A donor in a prolate valley and a magnetic field

The masses along x, y and z are 1, 1 and 5. In effective atomic units H = ½(p_x + A_x)² + ½(p_y + A_y)² + 0.1p_z² − 1/r, with A = 0.025(−y, x, 0) for a field B = 0.05. Enclose E, the lowest level with L_z = m = −2 and even parity under z → −z, in the 3D continuum.

Bounds are rounded outwards (lower ones down, upper ones up). Gaps and percentages come from the printed numbers.

Without the attraction the spectrum starts at E₀ = 0.025, the lowest Landau level.

Lowering every inverse mass to 0.2 and dropping the harmonic term leaves a Coulomb level with n = 3, so E ≥ −1/(2·0.2·3²) − 0.05 ≥ −0.3278. The kinetic energy contains 0.1(p_x² + p_y² + p_z²) and 0.4(p_x² + p_y²). Each can take part of the charge, as a Coulomb problem in 3 and 2 dimensions with n ≥ 3 and 5/2. Shares in the ratio 1.8 : 5 give E ≥ −1/13.6 − 0.05 ≥ −0.1236. From above, the trial function r² e^(−λr) with nℓ = 3d has ⟨H⟩ = (31/70)λ² − (1/3)λ − 0.05 + 0.00375/λ², and λ = 0.46 gives E ≤ −0.0919.

To prove E ≥ ε, show that H − ε has no negative eigenvalue. For a share t of the kinetic energy, write H − ε = [t(p² + λ²)/2 − 1/r] + W. The bracket is diagonal in the Sturmians, which are Coulomb functions with the common exponent λ and ⟨1/r⟩ = 1. Its entries are tλn − 1, with n = radial nodes + ℓ + 1, so only the first few are negative. W is a sum of squares ‖Xψ‖². Projecting each Xψ on a few Sturmians can only lower it, and leaves a finite matrix (Bazley–Fox).

Take t = 0.2, λ = 1.15 and ε = −0.1223, so that W = 0.4|p_x − ip_y − 0.025i(x − iy)|² + 0.0000625(x² + y²) + 0.00005 in this sector, where |X|² means X†X. Drop the last term, which is positive. Let c₁ to c₈ be ψ's coefficients on (nℓ) = 3d, 4d, 5d, 5g, 6d, 6g, 7d, 7g. The bracket is nonnegative on all others, and on these it gives
  −0.31c₁² − 0.08c₂² + 0.15c₃² + 0.15c₄² + 0.38c₅² + 0.38c₆² + 0.61c₇² + 0.61c₈².
Projected on n ≤ 5, the term in |p_x − ip_y − 0.025i(x − iy)|² adds
  0.9994(c₁ + 0.4325c₂ − 0.2301c₃ + 0.2875c₄ − 0.1447c₅ + 0.09575c₆ + 0.006976c₇ − 0.004065c₈)²
  + 0.8488(c₂ + 0.1790c₃ − 0.03255c₄ − 0.4684c₅ + 0.3126c₆ + 0.02099c₇ − 0.01223c₈)².
The term in x² + y² adds
  0.001479(c₁ − (√6/2)c₂ + (√21/7)c₃ − (5√7/42)c₄ − (√14/28)c₅ + (√70/84)c₆)²
  + 0.002219(c₂ − (3√14/7)c₃ + (5√42/189)c₄ + (3√21/14)c₅ − 0.3524c₆ − (√21/21)c₇ + 0.1271c₈)²
  + 0.001282(c₃ − (31√6/52)c₅ + (3√6/13)c₇)²
  + 0.001484(c₄ − (7√10/26)c₆ + (2√55/65)c₈)²
  + 2.987e-4(c₅ − 0.6667c₇)²
  + 9.562e-4(c₆ − (√22/11)c₈)².
The sum has the diagonal 0.691, 0.960, 0.238, 0.235, 0.592, 0.474, 0.611, 0.610. Eliminating c₈ down to c₁ gives the pivots 0.610, 0.611, 0.474, 0.552, 0.234, 0.210, 0.492, 0.098. With no negative pivots, E ≥ −0.1223.

Now every square is projected on n ≤ N + 1. The upper bound is Rayleigh–Ritz's on n ≤ N, with its own λ, and both are checked in interval arithmetic.
N | functions | λ | t | lower | upper | gap/binding | seconds, given λ
3 | 1 | 1.2 | 0.2 | −0.146 | −0.0918 | 0.45 | 0.05
4 | 2 | 1 | 0.2 | −0.113 | −0.0924 | 0.17 | 0.05
5 | 4 | 0.9 | 0.2 | −0.0973 | −0.09550 | 0.015 | 0.06
7 | 9 | 1 | 0.2 | −0.096102 | −0.095979 | 0.0010 | 0.06
9 | 16 | 1 | 0.2 | −0.0960545 | −0.0960444 | 8.3e-5 | 0.06
12 | 30 | 1.2 | 0.15 | −0.09605141 | −0.09605055 | 7.1e-6 | 0.06
16 | 56 | 1.2 | 0.15 | −0.096051120 | −0.096051104 | 1.3e-7 | 0.07
The binding energy obeys 0.121051104 ≤ E₀ − E ≤ 0.121051120, and relative gaps use its lower end. The earlier lower bounds fall short of the best upper one by 191% (heaviest mass), 23% (split charge) and 22% (the worked projection).

At N = 9 and ε = −0.0960545, W = 0.4|p_x − ip_y − 0.025i(x − iy)|² + 0.0000625(x² + y²) + 0.0060545. Without the term in |p_x − ip_y − 0.025i(x − iy)|², the bound is −0.27; without x² + y², the bound is −0.0995.

Keeping only the lowest angular momenta (up to max ℓ + 1 in the projections), at N = 9 and the same λ, with t searched afresh:
max ℓ | its weight in ψ at N = 16 (uncertified) | lower | upper
2 | 0.9353 | −0.21 | −0.092
4 | 0.0600 | −0.09647 | −0.09560
6 | 0.0044 | −0.096077 | −0.095999

The best Ritz function's moments (uncertified), with the first trial's in brackets, are ⟨1/r⟩ ≈ 0.159 (0.153), ⟨x² + y²⟩ ≈ 53.6 (56.7), ⟨z²⟩ ≈ 3.87 (9.45), ⟨p_x² + p_y²⟩ ≈ 0.179 (0.181) and ⟨p_z²⟩ ≈ 0.0683 (0.0302).

Other levels, bounded the same way:
sector | level | lower | upper | level − E ≥ | ≤
m = 0, even in z | 1 | −0.79075 | −0.79073 | −0.69470 | −0.69467
m = 0, odd in z | 1 | −0.29209 | −0.29208 | −0.19604 | −0.19602
m = −1, even in z | 1 | −0.18117 | −0.18114 | −0.08512 | −0.08508

The sector's lowest level of H + gp_z² is concave in g, and its slope is the mean ⟨p_z²⟩. So the chords between lower bounds at ±g and E ≤ −0.096051104 enclose that mean.
g | lower at g | lower at −g | mean ≥ | ≤
0.03 | −0.094181385 | −0.098345387 | 0.062 | 0.077
0.003 | −0.095848385 | −0.096257967 | 0.0675 | 0.0690
0.0003 | −0.096030665 | −0.096071617 | 0.06813 | 0.06838